A gap by homotopy, when a simple bound is too crude: one C=C bond and one C–F σ bond of vinyl fluoride with its C1–C2 bond stretched to 1.75 Å

Vinyl fluoride (C₂H₃F, SMILES C=CF, with its heavy atoms numbered from the left), with its C1–C2 bond stretched from 1.31 to 1.75 Å. Bond lengths in Å: C2–F 1.34. We keep 6 electrons in 6 localized RHF/cc-pVDZ orbitals, and freeze the other 18. Filled in the mean field: 1 = σ(C2–F), 2 = σ(C1–C2), 3 = π(C1–C2). Empty: 4 = π*(C1–C2), 5 = σ*(C2–F), 6 = σ*(C1–C2).
H = Σ h_pq E_pq + ½ Σ (pq|rs) (E_pq E_rs − δ_qr E_ps), where E_pq = a†_p↑ a_q↑ + a†_p↓ a_q↓. It is defined by these rounded integrals, in millihartree, with h_pq = h_qp and (pq|rs) = (qp|rs) = (rs|pq). Any others are small, and are set to zero.
h11 = −3447, h22 = −2848, h33 = −2177, h44 = −2203, h55 = −2258, h66 = −2203, h12 = −108, h15 = −71, h16 = 20, h25 = −48, h26 = 200, h34 = 239, h56 = 77
(11|11) = 932, (11|22) = 361, (11|33) = 311, (11|44) = 385, (11|55) = 720, (11|66) = 366, (22|22) = 628, (22|33) = 441, (22|44) = 454, (22|55) = 421, (22|66) = 586, (33|33) = 401, (33|44) = 414, (33|55) = 345, (33|66) = 441, (44|44) = 459, (44|55) = 420, (44|66) = 469, (55|55) = 662, (55|66) = 418, (66|66) = 600
(12|12) = 8, (13|13) = 6, (14|14) = 10, (15|15) = 182, (16|16) = 12, (23|23) = 48, (24|24) = 24, (25|25) = 26, (26|26) = 155, (34|34) = 142, (35|35) = 12, (36|36) = 24, (45|45) = 23, (46|46) = 34, (56|56) = 26
(11|12) = 12, (11|15) = −145, (11|16) = 32, (11|25) = 42, (11|26) = −97, (11|34) = −114, (11|56) = −39, (22|12) = 4, (22|15) = 70, (22|16) = −23, (22|25) = −10, (22|26) = −26, (22|34) = −20, (22|56) = 3, (33|12) = 2, (33|15) = 48, (33|16) = −12, (33|25) = −4, (33|26) = 7, (33|34) = 12, (33|56) = 3, (44|12) = 4, (44|15) = 54, (44|16) = −9, (44|25) = −1, (44|26) = −23, (44|34) = −25, (44|56) = 4, (55|12) = 12, (55|15) = −30, (55|16) = 17, (55|25) = 19, (55|26) = −119, (55|34) = −128, (55|56) = −13, (66|12) = 2, (66|15) = 64, (66|16) = −21, (66|25) = −6, (66|26) = 8, (66|34) = 8, (66|56) = 3
(12|15) = 12, (12|16) = −6, (12|25) = 11, (12|26) = −14, (12|34) = −10, (12|56) = −10, (13|14) = −7, (13|23) = 4, (13|24) = −6, (13|35) = 8, (13|36) = −4, (13|45) = −11, (13|46) = 4, (14|23) = −8, (14|24) = 6, (14|35) = −9, (14|36) = 3, (14|45) = 12, (14|46) = −7, (15|16) = −22, (15|25) = −7, (15|26) = −32, (15|34) = −29, (15|56) = 17, (16|25) = −7, (16|26) = −4, (16|34) = −8, (16|56) = 8, (23|24) = −9, (23|35) = 6, (23|45) = −9, (23|46) = 36, (24|35) = −6, (24|36) = 23, (24|45) = 9, (24|46) = −8, (25|26) = −3, (25|34) = −3, (25|56) = −24, (26|34) = 115, (26|56) = −2, (34|56) = −4, (35|36) = −4, (35|45) = −16, (35|46) = 5, (36|45) = 5, (45|46) = −8

The aim is a proved window on the lowest singlet level of one symmetry, starting from an operator below H whose levels can be written down. The exact low levels and their states were computed first, by diagonalization. No proof relies on them, but they were used to pose the problem, and help to choose the symmetry, where to start, which bounds to try or keep and when to stop. A ket such as |22ud00⟩ is the normalized, spin-adapted configuration with those occupations n1, n2, …, where u and d are single electrons that raise and lower the running spin by ½ (Condon–Shortley phases, creators in orbital order). Numbers are shown rounded, so 0.00 need not be exactly zero, and bounds are rounded outwards. Any number whose inputs aren't all shown comes from unrounded values, and a list of the lowest or largest may stop within a tie.

Setting up
Every term of H conserves the parity of n3 + n4. E₁ ≤ E₂ ≤ … are the levels of H on the 95 singlet configurations of 6 electrons with n3 + n4 even.
Measure energies from ⟨222000|H|222000⟩ = 2h11 + 2h22 + 2h33 + (11|11) + (22|22) + (33|33) + 4(11|22) + 4(11|33) + 4(22|33) − 2(12|12) − 2(13|13) − 2(23|23) = −2·3447 − 2·2848 − 2·2177 + 932 + 628 + 401 + 4·361 + 4·311 + 4·441 − 2·8 − 2·6 − 2·48 = −10655. The mean field of |222000⟩, F_pq = h_pq + Σ_r n_r [(pq|rr) − ½(pr|rq)], has F11 = −1185, F22 = −672, F33 = −326, F44 = 127, F55 = 494, F66 = 392, F12 = −92 and F56 = 40, with the rest at most 1 in size.
The lowest diagonal energies:
  |222000⟩ at 0
  ⟨22ud00|H|22ud00⟩ = F44 − F33 − (33|44) + 2(34|34) = 127 + 326 − 414 + 2·142 = 323 (π → π*)
  ⟨220200|H|220200⟩ = 2F44 − 2F33 + (33|33) + (44|44) − 4(33|44) + 2(34|34) = 2·127 + 2·326 + 401 + 459 − 4·414 + 2·142 = 394 (π² → π*²)
  |220002⟩ at 721, |2udu0d⟩ at 786.5

A trial state for E₁
Let ψ be the normalized lowest state in a trial space of selected configurations, with the mean μ (an upper bound), the residual r = (H − μ)ψ and the variance σ² = |r|². Select |222000⟩. Then μ = 0.0 and σ² = 132000. Adding a configuration f, with residual r and Δ = H_ff − μ, should lower μ by the second-order gain √(Δ²/4 + r²) − Δ/2 ≈ r²/Δ. Each addition cancels its share of σ², but brings new residuals.
Candidates to add:
  |220200⟩: r = 142, Δ = 394, gain 46, share 15%
  |2uud0d⟩ (σ(C1–C2) π → π* σ*(C1–C2)): r = 159.3, Δ = 967.5, gain 26, share 19%
  |2udu0d⟩: r = −138, Δ = 786.5, gain 24, share 14%
  |202002⟩ (σ(C1–C2)² → σ*(C1–C2)²): r = 155, Δ = 1322, gain 18, share 18%
  |u2dud0⟩: r = 38, Δ = 1201, gain 1.2, share 1%
  |022020⟩ (σ(C2–F)² → σ*(C2–F)²): r = 182, Δ = 2436, gain 14, share 25%
Add all but |2uud0d⟩ and |u2dud0⟩, the best four of these for μ. Then μ = −88.65 and σ² = 22000. Choosing by gain gives μ = −79.5, σ² = 47600. Choosing by share gives μ = −79.3, σ² = 27200. If the first level is E and the second is at least β > μ, then ⟨(H − E)(H − β)⟩ ≥ 0 gives Temple's bound E ≥ μ − σ²/(β − μ), whose last term is the loss.

Dropping every square
For any occupations ν, put ρ_pp = n_p − ν_p and, for p < q, ρ_pq = E_pq + E_qp. With a and b running over these pairs, H = c + Σ u_a ρ_a + W, where W = ½ Σ (a|b) ρ_a ρ_b and u_pq = h_pq + Σ_r [ν_r (pq|rr) − ½(pr|rq)]. Any part of W with a positive definite matrix is a sum of squares and can be dropped, as in Onsager's argument.
Take ν from |222000⟩, so that u_pq = F_pq + ½ Σ_r (ν_r − 1)(pr|rq):
  u11 = −1185 + ½(932 + 8 + 6 − 10 − 182 − 12) = −814
  u22 = −672 + ½(8 + 628 + 48 − 24 − 26 − 155) = −432.5
  u33 = −326 + ½(6 + 48 + 401 − 142 − 12 − 24) = −187.5
  u44 = 127 + ½(10 + 24 + 142 − 459 − 23 − 34) = −43
  u55 = 494 + ½(182 + 26 + 12 − 23 − 662 − 26) = 248.5
  u66 = 392 + ½(12 + 155 + 24 − 34 − 26 − 600) = 157.5
  u15 = 1 + ½(−145 + 11 + 8 − 12 + 30 − 8) = −57
  u12 = −79.5, u16 = 12.5, u25 = −9, u26 = −4, u34 = 17.5, u56 = 34.5
There W has the mean ½ Σ (pq|pq)⟨ρ_pq²⟩ = 10 + 182 + 12 + 24 + 26 + 155 + 142 + 12 + 24 = 587, so c = −587. The rounded matrix (a|b) is positive definite, by an exact check, once 0.5 is added to each (pq|pq) with p < q. As ρ_pq² ≤ 4, this shows that W ≥ −½·0.5·4·15 = −15. That leaves the one-electron operator 2266 + Σ u_pq E_pq. Rotating the orbitals within each symmetry to diagonalize u turns its diagonal into −833.2, −416.7, −189.6, −40.9, 262.5 and 146.8. The lowest fillings in this sector:
  222000, one singlet: 2266 − 2·833.157 − 2·416.68 − 2·189.59 = −612.85
  221100, one singlet: −612.85 + 189.6 − 40.91 = −464.2
  220200, one singlet: −612.85 + 2·189.59 − 2·40.9 = −315.5
  212001, one singlet: −612.8 + 416.7 + 146.8 = −49.3
  220002, one singlet: −612.8 + 2·189.6 + 2·146.8 = 60.0
  212010, one singlet: −612.85 + 416.68 + 262.5 = 66.3
So E₁ ≥ −613, E₂ ≥ −465, E₄ ≥ −50 and E₅ ≥ 60. With β = −465, which isn't above μ, there's no bound yet.

Putting the squares back gradually
Call that one-electron operator B. As V = H − B ≥ 0, every level of H(s) = B + sV rises with s. So start from a level of B that is high enough, and raise s, so that the level below rises towards it. A lower bound on that level there holds for all larger s, which leaves one level fewer to follow (Goerisch's and Plum's homotopy).
The eigenvalues θ₁ ≤ θ₂ ≤ … of H in a trial space of selected configurations (Ritz values) bound the levels from above. Their unit vectors φ_k, with the largest coefficient positive, have residuals r_k = (H − θ_k)φ_k outside that space. Lehmann's bound is Temple's for m states at once. If level m + 1 is at least β > θ_m, then levels 1 to m are at least the eigenvalues, in order, of the matrix L_kl = θ_k δ_kl − r_k·r_l/√((β − θ_k)(β − θ_l)). For every s, select the 89 configurations with at most four electrons moved from |222000⟩. Each bound is L's top eigenvalue. At each stage, scan all the remaining s up to 1, in steps of 0.02, and take the one with the highest bound plus 15s, which favours long steps. The rows show that s, up to two others near it and the one nearest the estimate. The homotopy was run from each of B's levels 3 to 8, in each of three trial spaces. The run below was picked, among those of at most four stages that raise s at least twice, for a wide gap at a low cost. A run with more stages reached β = −2 (computed).
At s = 0, θ₄ = −49 belongs to 0.92|2u200d⟩ − 0.30|2u20d0⟩ + …, in which ⟨V⟩ = 815. So it should reach β = 60 near s = 109/815 = 0.13. From the scan:
  s = 0.08: θ₄ = 15.1, L44 = 15.1 − 0.143/44.9 = 15.1, level 4 ≥ 15
  s = 0.12: θ₄ = 46.7, L44 = 46.7 − 1.21/13.3 = 46.6, level 4 ≥ 46
  s = 0.14: θ₄ = 62.4, too far
  s = 0.16: θ₄ = 77.9, too far
Take s = 0.12, so E₄ ≥ 46.
At s = 0.12, θ₃ = −232 belongs to 0.99|220200⟩ + 0.12|22ud00⟩ + …, in which ⟨V⟩ = 682. So it should reach β = 46 near s = 0.12 + 278/682 = 0.53. From the scan:
  s = 0.48: θ₃ = 2.5, L33 = 2.5 − 92.2/43.5 = 0.4, level 3 ≥ 0
  s = 0.52: θ₃ = 27.4, L33 = 27.4 − 123/18.6 = 20.8, level 3 ≥ 20
  s = 0.54: θ₃ = 39.7, L33 = 39.73 − 140.3/6.27 = 17.35, level 3 ≥ 17
Take s = 0.52, so E₃ ≥ 20.
At s = 0.52, θ₂ = −93 belongs to 0.97|22ud00⟩ − 0.18|2u200d⟩ + …, in which ⟨V⟩ = 645. So it should reach β = 20 near s = 0.52 + 113/645 = 0.695. From the scan:
  s = 0.62: θ₂ = −29.2, L22 = −29.2 − 472/49.2 = −38.8, level 2 ≥ −39
  s = 0.66: θ₂ = −4.3, L22 = −4.3 − 563/24.3 = −27.5, level 2 ≥ −28
  s = 0.68: θ₂ = 8.0, L22 = 8.04 − 612/11.96 = −43.1, level 2 ≥ −44
  s = 0.7: θ₂ = 20.3, too far
Take s = 0.66, so E₂ ≥ −28.

Closing the window on E₁
With β = −28, E₁ ≥ −88.65 − 22000/60.65 = −452. From here, aim for a window of at most 5 on E₁.

Improving the trial state for E₁
The largest |r| are 74 on |200202⟩, 58 on |020220⟩ and 49 on |2uud0d⟩. Totals above each cut:
  above 20: 11 configurations, gain 10, share 85%
  above 10: 24 configurations, gain 12, share 96%
  above 5: 36 configurations, gain 13, share 99.3%
  above 2: 49 configurations, gain 13, share 99.8%
This step's goal is to bring the window on E₁ below 4.6. Of the cuts on |r| that were tried (50, 30, 20, 10 and 5), take the highest that meets the goal. Add all above 5, and then any whose new residuals are above it, which takes the trial space from five to 51 configurations. Then μ = −102.28 and σ² = 297. So E₁ ≥ −102.275 − 297/74.3 = −106.28.

Result
So E₁ lies in [−106.28, −102.27], a window of 4.01. Diagonalization gives E₁ = −102.40 and E₂ = 197 (computed).

A second case: one C=C bond and one C–H σ bond of vinyl fluoride with its C2–H6 bond stretched to 1.20 Å

Vinyl fluoride (C₂H₃F, SMILES C=CF, with its heavy atoms numbered from the left), with its C2–H6 bond stretched from 1.08 to 1.20 Å. Bond lengths in Å: C1–C2 1.31. We keep 6 electrons in 6 localized RHF/def2-SVP orbitals, and freeze the other 18. Filled in the mean field: 1 = σ(C1–C2), 2 = σ(C2–H6), 3 = π(C1–C2). Empty: 4 = σ*(C2–H6), 5 = π*(C1–C2), 6 = σ*(C1–C2).
Now H has these integrals:
h11 = −3483, h22 = −2850, h33 = −2565, h44 = −2093, h55 = −2331, h66 = −2103, h12 = −98, h14 = 5, h16 = 165, h24 = −367, h26 = 57, h35 = 221, h46 = 51
(11|11) = 779, (11|22) = 398, (11|33) = 530, (11|44) = 409, (11|55) = 521, (11|66) = 689, (22|22) = 677, (22|33) = 359, (22|44) = 625, (22|55) = 395, (22|66) = 406, (33|33) = 461, (33|44) = 357, (33|55) = 467, (33|66) = 506, (44|44) = 628, (44|55) = 393, (44|66) = 416, (55|55) = 500, (55|66) = 525, (66|66) = 669
(12|12) = 12, (13|13) = 71, (14|14) = 17, (15|15) = 25, (16|16) = 141, (23|23) = 17, (24|24) = 158, (25|25) = 26, (26|26) = 18, (34|34) = 12, (35|35) = 135, (36|36) = 29, (45|45) = 21, (46|46) = 21, (56|56) = 41
(11|12) = −12, (11|14) = −25, (11|16) = −11, (11|24) = 108, (11|26) = −29, (11|35) = −11, (11|46) = 3, (22|12) = 20, (22|14) = 26, (22|16) = −80, (22|24) = 19, (22|26) = 13, (22|35) = −112, (22|46) = 3, (33|14) = −8, (33|16) = −1, (33|24) = 79, (33|26) = −17, (33|46) = 1, (44|12) = 13, (44|14) = 20, (44|16) = −87, (44|24) = 4, (44|26) = 13, (44|35) = −109, (44|46) = 8, (55|12) = 1, (55|14) = −6, (55|16) = −11, (55|24) = 96, (55|26) = −12, (55|35) = −14, (55|46) = 6, (66|12) = −9, (66|14) = −19, (66|16) = −3, (66|24) = 111, (66|26) = −21, (66|35) = −4, (66|46) = 8
(12|14) = 13, (12|16) = −13, (12|24) = 8, (12|26) = −8, (12|35) = −13, (12|46) = −10, (13|15) = −5, (13|23) = 12, (13|25) = −20, (13|34) = 8, (13|45) = −15, (13|56) = 49, (14|16) = −5, (14|24) = −4, (14|26) = −8, (14|35) = −9, (14|46) = −14, (15|23) = −10, (15|25) = 10, (15|34) = −8, (15|36) = 26, (15|45) = 9, (15|56) = −4, (16|24) = −39, (16|26) = −12, (16|35) = 105, (16|46) = −13, (23|25) = −20, (23|34) = 12, (23|36) = −8, (23|45) = −16, (23|56) = 8, (24|26) = −1, (24|35) = −41, (24|46) = 12, (25|34) = −15, (25|36) = 6, (25|45) = 21, (25|56) = −14, (26|35) = −13, (26|46) = 16, (34|36) = −6, (34|45) = −15, (34|56) = 6, (35|46) = −11, (36|45) = 6, (45|56) = −11

The aim is a proved window on the lowest singlet level of one symmetry, starting from an operator below H whose levels can be written down. Again the exact levels and states were used to pose the problem, and help to choose the symmetry, where to start, which bounds to try or keep and when to stop.

Setting up
Every term of H conserves the parity of n3 + n5. E₁ ≤ E₂ ≤ … are the levels of H on the 95 singlet configurations of 6 electrons with n3 + n5 even.
Measure energies from ⟨222000|H|222000⟩ = 2h11 + 2h22 + 2h33 + (11|11) + (22|22) + (33|33) + 4(11|22) + 4(11|33) + 4(22|33) − 2(12|12) − 2(13|13) − 2(23|23) = −2·3483 − 2·2850 − 2·2565 + 779 + 677 + 461 + 4·398 + 4·530 + 4·359 − 2·12 − 2·71 − 2·17 = −10931. The mean field of |222000⟩ has F11 = −931, F22 = −688, F33 = −414, F44 = 502, F55 = 249, F66 = 911, F12 = −102 and F46 = 77, with the rest at most 1 in size.
The lowest diagonal energies:
  |222000⟩ at 0
  ⟨22u0d0|H|22u0d0⟩ = F55 − F33 − (33|55) + 2(35|35) = 249 + 414 − 467 + 2·135 = 466 (π → π*)
  ⟨220020|H|220020⟩ = 2F55 − 2F33 + (33|33) + (55|55) − 4(33|55) + 2(35|35) = 2·249 + 2·414 + 461 + 500 − 4·467 + 2·135 = 689 (π² → π*²)
  ⟨2u2d00|H|2u2d00⟩ = F44 − F22 − (22|44) + 2(24|24) = 502 + 688 − 625 + 2·158 = 881 (σ(C2–H6) → σ*(C2–H6))

A trial state for E₁
Select |222000⟩. Then μ = 0.0 and σ² = 114000.
Candidates to add:
  |220020⟩: r = 135, Δ = 689, gain 26, share 16%
  |2uudd0⟩: r = 45, Δ = 1219.5, gain 1.7, share 2%
  |2udud0⟩: r = 56, Δ = 964.5, gain 3.2, share 3%
  |202200⟩ (σ(C2–H6)² → σ*(C2–H6)²): r = 158, Δ = 1501, gain 16, share 22%
  |u2u0dd⟩ (σ(C1–C2) π → π* σ*(C1–C2)): r = 137, Δ = 1760, gain 11, share 16%
  |u2d0ud⟩: r = −131, Δ = 1654, gain 10, share 15%
  |022002⟩ (σ(C1–C2)² → σ*(C1–C2)²): r = 141, Δ = 2658, gain 7.5, share 17%
Add all but |2uudd0⟩ and |2udud0⟩, the best five of these for μ. Then μ = −61.05 and σ² = 16500.

Dropping every square
Take ν from |222000⟩, so that u_pq = F_pq + ½ Σ_r (ν_r − 1)(pr|rq):
  u11 = −931 + ½(779 + 12 + 71 − 17 − 25 − 141) = −591.5
  u22 = −688 + ½(12 + 677 + 17 − 158 − 26 − 18) = −436
  u33 = −414 + ½(71 + 17 + 461 − 12 − 135 − 29) = −227.5
  u44 = 502 + ½(17 + 158 + 12 − 628 − 21 − 21) = 260.5
  u55 = 249 + ½(25 + 26 + 135 − 21 − 500 − 41) = 61
  u66 = 911 + ½(141 + 18 + 29 − 21 − 41 − 669) = 639.5
  u12 = −89, u14 = −12.5, u16 = 1, u24 = 2.5, u26 = 6.5, u35 = 2, u46 = 68.5
There W has the mean ½ Σ (pq|pq)⟨ρ_pq²⟩ = 17 + 25 + 141 + 158 + 26 + 18 + 12 + 135 + 29 = 561, so c = −561. The rounded matrix (a|b) is positive definite, by an exact check, once 0.5 is added to each (pq|pq) with p < q. As ρ_pq² ≤ 4, this shows that W ≥ −½·0.5·4·15 = −15. That leaves the one-electron operator 1934 + Σ u_pq E_pq. Rotating the orbitals within each symmetry to diagonalize u turns its diagonal into −632.1, −395.7, −227.5, 248.7, 61.0 and 651.5. The lowest fillings in this sector:
  222000, one singlet: 1934 − 2·632.06 − 2·395.7 − 2·227.5 = −576.5
  221010, one singlet: −576.5 + 227.5 + 61.0 = −288.0
  220020, one singlet: −576.5 + 2·227.5 + 2·61.0 = 0.5
  212100, one singlet: −576.5 + 395.7 + 248.7 = 67.9
  122100, one singlet: −576.51 + 632.06 + 248.7 = 304.25
  202020, one singlet: −576.5 + 2·395.7 + 2·61.0 = 336.9
So E₁ ≥ −577, E₂ ≥ −288, E₄ ≥ 67 and E₅ ≥ 304. With β = −288, which isn't above μ, there's no bound yet.

Putting the squares back gradually
For every s, select the 89 configurations with at most four electrons moved from |222000⟩. The homotopy was run from each of B's levels 3 to 8, in each of three trial spaces. The run below was picked, among those of at most four stages that raise s at least twice, for a wide gap at a low cost. A run with more stages reached β = 255 (computed).
At s = 0, θ₄ = 68 belongs to 0.90|2u2d00⟩ − 0.41|u22d00⟩ + …, in which ⟨V⟩ = 762. So it should reach β = 304 near s = 236/762 = 0.31. From the scan:
  s = 0.24: θ₄ = 246.0, L44 = 246.0 − 11.7/58.0 = 245.8, level 4 ≥ 245
  s = 0.3: θ₄ = 289.2, L44 = 289.2 − 27.0/14.8 = 287.4, level 4 ≥ 287
  s = 0.34: θ₄ = 317.7, too far
Take s = 0.3, so E₄ ≥ 287.
At s = 0.3, θ₃ = 202 belongs to 0.99|220020⟩ + 0.06|222000⟩ + …, in which ⟨V⟩ = 652. So it should reach β = 287 near s = 0.3 + 85/652 = 0.43. From the scan:
  s = 0.38: θ₃ = 253.4, L33 = 253.4 − 16.5/33.6 = 252.9, level 3 ≥ 252
  s = 0.42: θ₃ = 279.1, L33 = 279.06 − 23.7/7.94 = 276.1, level 3 ≥ 276
  s = 0.44: θ₃ = 291.8, too far
  s = 0.46: θ₃ = 304.5, too far
Take s = 0.42, so E₃ ≥ 276.
At s = 0.42, θ₂ = 13 belongs to 0.99|22u0d0⟩ − 0.07|u2200d⟩ + …, in which ⟨V⟩ = 684. So it should reach β = 276 near s = 0.42 + 263/684 = 0.80. From the scan:
  s = 0.7: θ₂ = 199.8, L22 = 199.76 − 451/76.2 = 193.8, level 2 ≥ 193
  s = 0.78: θ₂ = 251.5, L22 = 251.5 − 645/24.5 = 225.2, level 2 ≥ 225
  s = 0.8: θ₂ = 264.3, L22 = 264.3 − 701/11.7 = 204.4, level 2 ≥ 204
Take s = 0.78, so E₂ ≥ 225.

Closing the window on E₁
With β = 225, E₁ ≥ −61.05 − 16500/286 = −119. From here, aim for a window of at most 5 on E₁.

Improving the trial state for E₁
The largest |r| are 50 on |2udud0⟩, 45 on |020022⟩ and 41 on |ud2u0d⟩. Totals above each cut:
  above 30: six configurations, gain 5.8, share 62%
  above 20: 14 configurations, gain 7.7, share 86%
  above 10: 23 configurations, gain 8.6, share 97%
  above 5: 30 configurations, gain 8.8, share 99%
This step's goal is to bring the window on E₁ below 4.6. Of the cuts on |r| that were tried (50, 30, 20 and 10), take the highest that meets the goal. Add all above 10, and then any whose new residuals are above it, which takes the trial space from six to 30 configurations. Then μ = −69.02 and σ² = 746. So E₁ ≥ −69.023 − 746/294 = −71.57.

Result
So E₁ lies in [−71.57, −69.02], a window of 2.55. Diagonalization gives E₁ = −69.389 and E₂ = 390 (computed).